16 + 4 unequal charges on the sphere S² with the Gaussian core exp(−3r²)

20 classical particles lie on the unit sphere in ℝ³: 16 of kind A with charge q = 1 and 4 of kind B with charge q = 10. A pair at chord distance r has the energy qq′ times exp(−3r²). Enclose the lowest total energy E₀.

Bounds are rounded outwards (lower ones down, upper ones up). Unless stated otherwise, gaps come from the printed bounds, and shares of the gap are rounded so that they add up.

With t = x·y = 1 − r²/2, two unit charges have f(t) = exp(6t − 6). The zonal polynomials of S² are P₁ = t, P₂ = (3t² − 1)/2, P₃ = (5t³ − 3t)/2, P₄ = (35t⁴ − 30t² + 3)/8, … By the addition theorem, Σ_ij z_i z_j P_k(t_ij) ≥ 0 for any weights z.

First take z = q. Then any h = Σ c_k P_k ≤ f with c₁, c₂, … ≥ 0 gives E₀ ≥ [3136c₀ − 416h(1)]/2, as Σq = 56 and Σq² = 416. That is the Delsarte–Yudin problem for M = 98/13 ≈ 7.538 equal particles. If their low multipoles vanished, a particle's partners would have Σ t^j = M⟨t^j⟩ − 1, with the uniform average ⟨t^j⟩, that is −1, 1.5128, −1, 0.5077, … The best h of degree m touches f at the nodes t of their Gauss or Radau rule, with weights w, and proves 208 Σ w f. The table uses the unrounded t and w.
m | t (w) | f(t) | lower bound
1 | −0.153 (6.54) | 0.0009902 | 1.3
2 | −1 (1.47), 0.093 (5.07) | 6.144×10⁻⁶, 0.004320 | 4.5
3 | −0.757 (2.38), 0.192 (4.16) | 2.645×10⁻⁵, 0.007821 | 6.7

A single h touches f at the same t for all pairs, whatever their charges. Instead give pairs of the kinds a and b their own h_ab = c_ab + Σ G_k[a, b] P_k ≤ f. If the matrices G_k are positive semidefinite, each multipole term T_k = ½ Σ_ij q_i q_j G_k[a_i, a_j] P_k(t_ij) is nonnegative, and E is a constant plus Σ_pairs qq′(f − h_ab) + Σ T_k. A certificate of degree 4, checked in interval arithmetic, is
h_AA = 0.05839 + 0.1804 P₁ + 0.2025 P₂ + 0.1663 P₃ + 0.0857 P₄
h_AB = 0.03503 + 0.082 P₁ + 0.0788 P₂ + 0.044 P₃ + 0.0117 P₄
h_BB = 0.01687 + 0.0373 P₁ + 0.0307 P₂ + 0.0119 P₃ + 0.0016 P₄
The G_k pass an exact positivity test, with determinants 4.9×10⁻⁶, 7.3×10⁻⁶, 4.3×10⁻⁵, 2.3×10⁻⁷. The constant is qq′c_ab for each pair, less ½q² Σ_k G_k[a, a] for each particle:
E₀ ≥ 120 × 0.05839 + 640 × 0.03503 + 600 × 0.01687 − 8 × 0.6349 − 200 × 0.0815 = 18.1688.

Semidefinite programs give the best certificates. The middle columns are the dual optimum's nearest shell with at least 0.05 partners, as t (partners), and are uncertified.
degree | A around A | A around B | B around B | lower bound | seconds
1 | 0.042 (15) | −0.091 (16) | −0.225 (3) | 1.6 | 0.09
2 | 0.38 (12.47) | 0.186 (11.05) | −0.004 (2.67) | 7.0 | 0.1
4 | 0.718 (6.97) | 0.333 (7.85) | 0.117 (2.16) | 18.19 | 0.3
5 | 0.758 (5.87) | 0.369 (6.79) | 0.133 (2.27) | 19.82 | 0.3
7 | 0.817 (4.5) | 0.37 (4.46) | 0.174 (2.75) | 21.131 | 0.3
12 | 0.833 (3.78) | 0.38 (4.26) | 0.175 (2.75) | 21.214 | 0.6
20 | 0.84 (3.37) | 0.38 (4.27) | 0.175 (2.75) | 21.215 | 1.1

The best of 800 numerical descents (point group Cs) has its nearest pairs in these ranges (up to four in a row).
pairs | t (partners) | energy of all such pairs
A around A | 0.9 to 0.37 (7.25), 0.28 to 0.26 (1.5), 0.17 to 0.02 (1.88), −0.04 to −0.06 (0.5) | 12.509
A around B | 0.47 to 0.4 (4.25), 0.05 to 0.03 (1), −0.15 to −0.27 (3), −0.44 to −0.53 (1.5) | 5.737
B around B | 0.17 to 0.16 (2.5), −0.91 (0.5) | 3.336
So 21.215 ≤ E₀ ≤ 21.582. Relative to the upper bound, the gap is 69% with a single h of degree 3, and with matrices 93% at degree 1, 68% at 2, 16% at 4, 8.2% at 5, 2.1% at 7, 1.7% at 12 and 1.7% at 20.

From unrounded values, the last gap comes from f − h on AB pairs (35%), T₇ (17%), T₂ (16%), T₆ (9%) and other terms, each no larger (23% in all). In the degree-20 certificate, the top eigenvectors of G₁, G₂, …, times the charges, weight a B 4.34, 3.6, 2.37, 0.8, −0.78, −1.59, −0.89, 0.91 times as much as an A, against the charge ratio 10.